Branching on symmetry in a 2-RDM bound: 4 electrons in 6 orbitals of CuCl(CH)⁻

CuCl(CH)⁻, bent to 120°. It lies in the xy plane. Bond lengths in Å: Cu–C 1.64. We keep 4 electrons in 6 localized RHF/def2-SVP orbitals, and freeze the other 50. Filled in the mean field: 1 = σ(Cu–C), 2 = pz(C). Empty: 3 = p(C), 4 = σ*(Cu–C), 5 = outer πz(Cu–C), 6 = outer σ(Cu–C). Outer orbitals lie beyond the valence shells.

H = Σ h_pq E_pq + ½ Σ (pq|rs)(E_pq E_rs − δ_qr E_ps), where E_pq = a_p†a_q + b_p†b_q, and a and b annihilate up and down electrons. Our bounds are for this finite model, defined by these rounded integrals, with h_pq = h_qp, (pq|rs) = (qp|rs) = (rs|pq) and all others zero. Repulsion integrals under 4 were replaced by their mean field. All energies are in millihartree.
h11 = −1873, h22 = −1441, h33 = −1507, h44 = −688, h55 = −814, h66 = −522, h13 = 8, h14 = 260, h16 = 217, h25 = 368, h34 = −16, h46 = −230
(11|11) = 586, (11|22) = 477, (11|33) = 514, (11|44) = 318, (11|55) = 469, (11|66) = 424, (22|22) = 492, (22|33) = 477, (22|44) = 267, (22|55) = 464, (22|66) = 366, (33|33) = 579, (33|44) = 286, (33|55) = 463, (33|66) = 385, (44|44) = 292, (44|55) = 277, (44|66) = 285, (55|55) = 469, (55|66) = 371, (66|66) = 345
(12|12) = 79, (13|13) = 74, (14|14) = 49, (15|15) = 34, (16|16) = 65, (23|23) = 25, (24|24) = 10, (25|25) = 111, (26|26) = 24, (34|34) = 11, (35|35) = 14, (36|36) = 15, (45|45) = 26, (46|46) = 62, (56|56) = 51
(11|14) = −107, (11|16) = −89, (11|25) = −133, (11|46) = 133, (22|13) = −4, (22|14) = −83, (22|16) = −71, (22|25) = −129, (22|46) = 107, (33|13) = −10, (33|14) = −98, (33|16) = −82, (33|25) = −144, (33|36) = −5, (33|46) = 116, (44|14) = −17, (44|16) = −24, (44|25) = −35, (44|46) = 22, (55|13) = −5, (55|14) = −83, (55|16) = −81, (55|25) = −137, (55|46) = 108, (66|14) = −59, (66|16) = −56, (66|25) = −84, (66|46) = 78
(12|15) = −28, (12|24) = −12, (12|26) = −13, (12|45) = 38, (12|56) = 59, (13|34) = −22, (13|36) = −8, (14|16) = 50, (14|25) = 58, (14|46) = −43, (15|24) = 18, (15|26) = 26, (15|45) = −10, (15|56) = −23, (16|25) = 69, (16|36) = 4, (16|46) = −36, (23|35) = −12, (24|26) = 13, (24|56) = −10, (25|46) = −51, (26|45) = −5, (26|56) = −12, (34|36) = 8, (45|56) = 31

We want a narrow window on the energy E of the lowest singlet. Does symmetry help more than further positivity conditions? The variational 2-RDM (two-electron reduced density matrix) lower bound, or bootstrap, is a semidefinite program. Its unknowns are the one- and two-body moments (expectation values), and it minimizes ⟨H⟩ under conditions that the true state meets. The moments that it finds, the minimizer, need not be those of any state. They can be taken real, and averaged over spin rotations and the changes of orbitals' signs that leave H unchanged. We start with the sum rules ⟨N⟩ = 4, ⟨E_pq N⟩ = 4⟨E_pq⟩ and ⟨S²⟩ = 0, and with ⟨O†O⟩ ≥ 0 for every O that removes two electrons (the P condition), adds two (Q) or moves one (G). Our plan from the start is to branch on a symmetry. In the first step we compare that with some cheap conditions, and then we set a target for the gap. At each later step we try further conditions, going on to larger ones, up to a limit, if none gains much. We shortlist them by their results, and from that list keep the cheapest that meets the target, or else the cheapest that gains at least two thirds as much as the best.

For orbital 1, say, α1 = a1†a1, β1 = b1†b1, α1′ = 1 − α1, n1 = E11, m1 = 2 − n1, S1 is its spin, and z1, s1 and d1 project on zero, single and double occupation. A configuration lists the number of electrons in each orbital. The upper bound comes from a trial state, here the lowest singlet eigenvector, at −3838.563. Its main configurations, with their weights rounded down, are 220000 96.0%, 202000 1.6%, 200020 0.59%, 022000 0.51%, 110110 0.44%, 110011 0.34%. Numbers are computed in floating point unless they are called proved. Proved bounds are rounded outwards. Unproved energies and gains can be off by 1 in their last digit, as we round them so that they add up. Working uses the printed numbers, an expectation value given without working uses the unrounded moments, and a 0 may be a small number rounded.

Step 1. P, Q and G give −3840.842, which leaves a gap of 2.279. We show a few of the moments, rounded, in units of 10⁻⁴. We mostly pick ones that differ a lot from the trial state's, or that a test below depends on.
moment | meaning | trial state | minimizer
z1 | σ(Cu–C) empty | 86 | 123
m1m2 | holes in σ(Cu–C) times holes in pz(C) | 91 | 278
n3n4 | electrons in p(C) times electrons in σ*(Cu–C) | 4 | 87
n3n5 | electrons in p(C) times electrons in outer πz(Cu–C) | 3 | 106
S1·S5 | spin correlation of σ(Cu–C) and outer πz(Cu–C) | 19 | 22
E31² | a pair from σ(Cu–C) to p(C) | −1418 | −1624
E51E42 | electrons from σ(Cu–C) to outer πz(Cu–C) and from pz(C) to σ*(Cu–C) | 80 | −229
Against the trial state, the minimizer changes the terms of H that move no electrons by +3.08. Among the others, it saves most on moving two electrons from σ(Cu–C) and pz(C) to σ*(Cu–C) and outer πz(Cu–C) (−2.18), then a pair from σ(Cu–C) to p(C) (−1.52), then two electrons from σ(Cu–C) and pz(C) to outer πz(Cu–C) and outer σ(Cu–C) (−1.22).
With K = n3 + n4 + n5 + n6 electrons excited, ⟨K(K − 1)⟩/⟨K⟩ would be 1 for double excitations alone. It is 1.03 in the trial state and 1.56 in the minimizer, whose excitations come in larger bunches.

To find the numbered tests, we scan thousands of simple inequalities at the minimizer, and pick a few that it breaks, favouring short ones with a large estimated gain. For contrast, we sometimes add one that it meets.

(1) W = S1·S2 − S1·S5 vanishes unless σ(Cu–C) has an unpaired electron. If only orbital 2 has one too, W ≥ −¾, and if only 5 has, W ≥ −¼. If both have, W is 0 in the quartet and ±½√3 in the doublets. So, rounding down, W ≥ −⅞ s1.
⟨⅞ s1 + S1·S2 − S1·S5⟩ = ⅞(25) + (−26) − 22 ≈ −26.1, which is impossible. The trial state gives 13.4.

Erdahl's T1 condition is ⟨O†O + OO†⟩ ≥ 0 for any sum O of products of three annihilators. The three-body terms cancel. T2 is like T1, but for products of a creator followed by two annihilators. Braces limit O to some orbitals. Three sets in braces give the orbitals for each of O's three factors. Doublet or quartet limits O to that spin. We can ask that a few orbitals have a positive reduced density matrix, with only the electron numbers and spins that the other orbitals can complete. Its higher moments are new unknowns, shared with any other condition on those orbitals.
A condition's cost is its number of Lagrange multipliers: one for an equation or inequality, and r(r + 1)/2 for each spin block with r rows, which makes 2034 for P, Q and G. Its least eigenvalue is that of its matrix at the current minimizer, in the moments' units, with a row for each distinct product of operators. Its gain is the rise in the bound when we add it and solve again. A density matrix has a row for each allowed state. Higher moments are chosen to make the least eigenvalue as large as possible, even where kept conditions share them.
To search for good orbitals for a type of condition, we estimate the gains of many choices, solve with up to three of the most promising, and list the best. Other candidates may just take the orbitals of a numbered test. In all we solve with 12 conditions, and list 5.
condition | cost | least eigenvalue | gain
quartet T2 on {1,3,4} | 45 | −22 | 0.129
quartet T1 on {1,2,3,4,5} | 55 | 0.95 | 0.000
density matrix of {1,2,3} | 91 | −8.3 | 0.996
density matrix of {1,2,5} | 91 | −2.6 | 0.370
T2 on {1,5}†{1}{2,4,5,6} | 172 | −21 | 0.702

Now consider symmetry. Every term of H changes the number of electrons in {2,5} by an even amount, so an eigenstate can be taken to have a definite parity there, which is that of the number of singly occupied orbitals.
{2,5} is even in the trial state, which requires s2 − s5 = 0. The minimizer has ⟨s2 − s5⟩ = 59 − 96 = −37, which shows that it mixes in the other parity.

We can add the density matrix of such a set with both parities, or branch: solve once with only its even states and once with only its odd ones, and take the lower of the two bounds.
orbitals | both parities | even | odd | gain
{2,5} | −3840.842 | −3840.403 | −3797.751 | 0.439
As planned, we branch on {2,5}, which gains less than the best of the conditions above, even though we put a low cap on their cost. Adding all of T1 instead would gain 1.464 at a cost of 2695. The odd branch is already above the trial state, so only the even one needs more work, and its gap is 1.840. We set a target of 0.3. From now on, a density matrix keeps only the states that can occur in that branch.

Step 2.
moment | meaning | trial state | minimizer
z1 | σ(Cu–C) empty | 86 | 124
m1m2 | holes in σ(Cu–C) times holes in pz(C) | 91 | 229
n3n4 | electrons in p(C) times electrons in σ*(Cu–C) | 4 | 97
S1·S6 | spin correlation of σ(Cu–C) and outer σ(Cu–C) | −16 | −10
E51E42 | electrons from σ(Cu–C) to outer πz(Cu–C) and from pz(C) to σ*(Cu–C) | 80 | −30
⟨K(K − 1)⟩/⟨K⟩ is 1.44, against 1.03 in the trial state.

The negative eigenvalues of the whole T1 matrix, over spin orbitals, add up to −398 in those units, with most weight on products of the orbitals 123 (22%), 233 (12%), 114 (9%) and 124 (6%). Those of T2 add up to −2838, led by 3†14 (7%), 1†12 (5%), 1†15 (4%) and 3†15 (4%).

(2) The spin of σ(Cu–C) can't pair fully with pz(C), σ*(Cu–C) and outer σ(Cu–C) at once. They have spin j ≤ 3/2, and its product with a spin ½ is at least −(j + 1)/2. So S1·(S2 + S4 + S6) ≥ −(5/4) s1.
⟨(5/4) s1 + S1·S2 + S1·S4 + S1·S6⟩ = (5/4)(18) + (−12) + (−12) + (−10) = −11.5, which is impossible. The trial state gives 21. Mixing in 11.5/32.5 ≈ 35% of the trial state would repair it, so alone it can close at most that much of the gap.

(3) X = m1 − n4 − n6, or 2 less the electrons in σ(Cu–C), σ*(Cu–C) and outer σ(Cu–C), takes integer values, so X² ≥ X.
⟨X⟩ = ⟨m1 − n4 − n6⟩ = 266 − 117 − 75 = 74
⟨X²⟩ = ⟨m1 + n4 + n6 + 2 z1 + 2 d4 + 2 d6 − 2 m1n4 − 2 m1n6 + 2 n4n6⟩ = 266 + 117 + 75 + 2(124) + 2(18) + 2(12) − 2(212) − 2(124) + 2(18) = 130
⟨½X(X − 1)⟩ = ½(130) − ½(74) = 28, so it holds. The trial state gives 71.

(4) The spin of outer πz(Cu–C) can couple to σ(Cu–C) only while that holds one electron, and S1·S5 is −¾ in a singlet and ¼ in a triplet. So S1·S5 ≤ ¼ s1.
⟨¼ s1 − S1·S5⟩ = ¼(18) − 20 = −15.5, which is impossible. The trial state gives 0.7.

We solve with 16 conditions, and list 8.
condition | cost | least eigenvalue | gain
(2) alone | 1 | – | 0.088
density matrix of {1,5} | 15 | −8.0 | 0.237
T1 on {1,2,3} | 37 | 7.0 | 0.000
quartet T2 on {1,4,5}†{1,4}{2,4} | 45 | −6.0 | 0.104
quartet T1 on {1,2,3,4,5} | 55 | 2.7 | 0.000
density matrix of {1,2,3} | 80 | −7.1 | 0.731
T1 on {3}{2,5}{1,4,6} | 99 | −44 | 0.687
T2 on {1,2}†{1,2}{4,5} | 172 | −23 | 0.219
We keep the density matrix of {1,2,3}, and the gap falls to 1.109.

Step 3.
moment | meaning | trial state | minimizer
m2 | holes in pz(C) | 547 | 610
n3 | electrons in p(C) | 440 | 492
m2n3 | holes in pz(C) times electrons in p(C) | 674 | 774
E41² | a pair from σ(Cu–C) to σ*(Cu–C) | −649 | −763
E52² | a pair from pz(C) to outer πz(Cu–C) | −1531 | −1664

The negative eigenvalues of T1 add up to −75, led by 123 (16%), 125 (14%), 124 (13%) and 114 (9%). Those of T2 add up to −665, led by 3†14 (5%), 5†14 (4%), 3†15 (4%) and 5†25 (4%).

T2′ extends T2 by letting each of its two squares add its own single annihilators, on any of the same orbitals, to O.
We solve with 34 conditions, and list 12. From a long list like this one we also drop some at random, but never the best of all.
condition | cost | least eigenvalue | gain
quartet T1 on {1,2,3,4,5} | 55 | 2.2 | 0.000
T2′ on {1,5} | 81 | −6.3 | 0.009
T1 on {1,2}{1,3}{3,5} | 88 | −1.4 | 0.000
doublet T2 on {4,5,6}†{1}{4,5,6} | 171 | −6.1 | 0.055
quartet T1 | 210 | 0.24 | 0.000
density matrices of {1,2,5}, {1,3,5}, {1,4,5} and {1,5,6} | 273 | −1.5 | 0.162
T2 on {5,6}†{1,2}{4,5,6} | 378 | −5.7 | 0.098
T2 on {5,6}†{1,2}{2,4,5,6} | 570 | −5.7 | 0.186
density matrices of {1,3,4,6} and {1,4,5,6} | 647 | −1.0 | 0.284
T1 on {1,2,4,5,6} | 875 | −1.8 | 0.036
T2′ on {2,4,5,6}†{1,2}{1,2,4} | 981 | −5.2 | 0.357
all of T1 | 2695 | −11 | 0.378
We keep the density matrices of {1,3,4,6} and {1,4,5,6}, and the gap falls to 0.825.

Step 4.
moment | meaning | trial state | minimizer
m2 | holes in pz(C) | 547 | 594
n3 | electrons in p(C) | 440 | 478
m2n5 | holes in pz(C) times electrons in outer πz(Cu–C) | 323 | 370
E32² | a pair from pz(C) to p(C) | −2536 | −2663
E52² | a pair from pz(C) to outer πz(Cu–C) | −1531 | −1660
Against the trial state, the minimizer changes the terms of H that move no electrons by +1.65. Among the others, it saves most on moving a pair from pz(C) to outer πz(Cu–C) (−1.43), then two electrons from σ(Cu–C) to σ*(Cu–C) and outer σ(Cu–C) (−0.53).

The negative eigenvalues of T1 add up to −62, led by 225 (16%), 125 (14%), 114 (9%) and 233 (8%). Those of T2 add up to −560, led by 3†15 (7%), 3†25 (6%), 4†25 (4%) and 5†15 (4%).

(5) This tests the amplitude for moving a pair from pz(C) to p(C) with the T1 operators u = a2b2a5, v = a1a2b4, w = a1a2b6 and x = a3b3a5, writing (u,v) for ⟨u†v + vu†⟩.
(u,u) = ⟨α2β2α5 + α2′β2′α5′⟩ = ⟨½ n5 + z2 − ½ m2n5⟩ = ½(219) + 263 − ½(370) = 187.5
(v,v) = ⟨α1α2β4 + α1′α2′β4′⟩ = ⟨½ n4 + ¼ m1m2 − ¼ m1n4 − ¼ m2n4 + ⅓ S1·S2 − ⅓ S1·S4 − ⅓ S2·S4⟩ = ½(92) + ¼(111) − ¼(136) − ¼(63) + ⅓(−34) − ⅓(−22) − ⅓(10) ≈ 16.7
(w,w) = ⟨α1α2β6 + α1′α2′β6′⟩ = ⟨½ n6 + ¼ m1m2 − ¼ m1n6 − ¼ m2n6 + ⅓ S1·S2 − ⅓ S1·S6 − ⅓ S2·S6⟩ = ½(70) + ¼(111) − ¼(102) − ¼(49) + ⅓(−34) − ⅓(−14) − ⅓(7) = 16
(x,x) = ⟨α3β3α5 + α3′β3′α5′⟩ = ⟨1 − n3 − ½ n5 + d3 + ½ n3n5⟩ = 10000 − 478 − ½(219) + 238 + ½(13) = 9657
(u,v) = ⟨a5†b2†b4a1⟩ = ⟨⅙ E21E54 + ⅓ E51E24⟩ = ⅙(−37) + ⅓(−9) ≈ −9.2
(u,w) = ⟨a1†b6†b2a5⟩ = ⟨⅙ E12E65 + ⅓ E62E15⟩ = ⅙(−37) + ⅓(−6) ≈ −8.2
(u,x) = ⟨a3†b3†b2a2⟩ = ⟨½ E32²⟩ = ½(−2663) = −1331.5
(v,w) = ⟨b6†b4 − b6†b4α1′ − b6†b4α2′⟩ = ⟨½ E64 − ⅓ E64m1 − ⅓ E64m2 + ⅙ E61E14 + ⅙ E62E24⟩ = ½(77) − ⅓(116) − ⅓(53) + ⅙(92) + ⅙(9) = −1
(v,x) = 0
(w,x) = 0
For O = 15u + 7v + 7w + 2x, (O,O) = 225(187.5) + 49(16.7) + 49(16) + 4(9657) + 210(−9.2) + 210(−8.2) + 60(−1331.5) + 98(−1) + 28(0) + 28(0) ≈ −1224, which is impossible. The trial state gives 741. So alone it can close at most 1224/1965 ≈ 62% of the gap.

We solve with 8 conditions, and list 6.
condition | cost | least eigenvalue | gain
(5) alone | 1 | – | 0.021
(5) with any coefficients | 10 | −3.8 | 0.023
density matrix of {1,2,4,5} | 161 | −1.7 | 0.490
quartet T1 | 210 | 0.10 | 0.000
doublet T2 on {1,2,3,4,5,6}†{1,2}{4,5,6} | 2628 | −8.2 | 0.353
all of T1 | 2695 | −11 | 0.418
We keep the density matrix of {1,2,4,5}, and the gap falls to 0.335.

Step 5.
moment | meaning | trial state | minimizer
m2 | holes in pz(C) | 547 | 574
n3 | electrons in p(C) | 440 | 463
m2n3 | holes in pz(C) times electrons in p(C) | 674 | 716
E52² | a pair from pz(C) to outer πz(Cu–C) | −1531 | −1553
E61E52 | electrons from σ(Cu–C) to outer σ(Cu–C) and from pz(C) to outer πz(Cu–C) | −986 | −1010

The negative eigenvalues of T1 add up to −30, led by 125 (16%), 225 (13%), 126 (12%) and 116 (11%). Those of T2 add up to −192, led by 3†25 (7%), 3†15 (7%), 6†25 (4%) and 5†25 (4%).

We solve with 5 conditions, and list 3.
condition | cost | least eigenvalue | gain
density matrix of {1,2,5,6} | 161 | −0.33 | 0.181
quartet T1 | 210 | 0.60 | 0.000
T2 on {1,2,3,4,5,6}†{2,5}{1,2,4} | 2676 | −1.7 | 0.028
We keep the density matrix of {1,2,5,6}, and the gap falls to 0.154.

That meets the target. Without branching, the same additions and the density matrix of {2,5} with both parities would leave 0.219. For comparison, the even branch would leave 0.767 with all of T1 at a cost of 2695, or 0.031 with all of T2′ at a cost of 30201.

For the conditions that we kept, the Lagrange multipliers write H as a constant plus terms with nonnegative expectation values (a sum-of-squares certificate, too long to print). Rounding them and the trial state, checking in exact arithmetic and rounding the result outwards proves that the odd branch is at least −3797.752, and that −3838.718 ≤ E ≤ −3838.563.
Evaluating the certificate in the trial state shows where the remaining gap is, rounded so as to add up: 0.026 in P, 0.053 in Q, 0.041 in G, 0.001 in the density matrix of {1,2,3}, 0.020 in the density matrices of {1,3,4,6} and {1,4,5,6}, 0.011 in the density matrix of {1,2,4,5} and 0.002 in the density matrix of {1,2,5,6}. The other condition has under 0.001.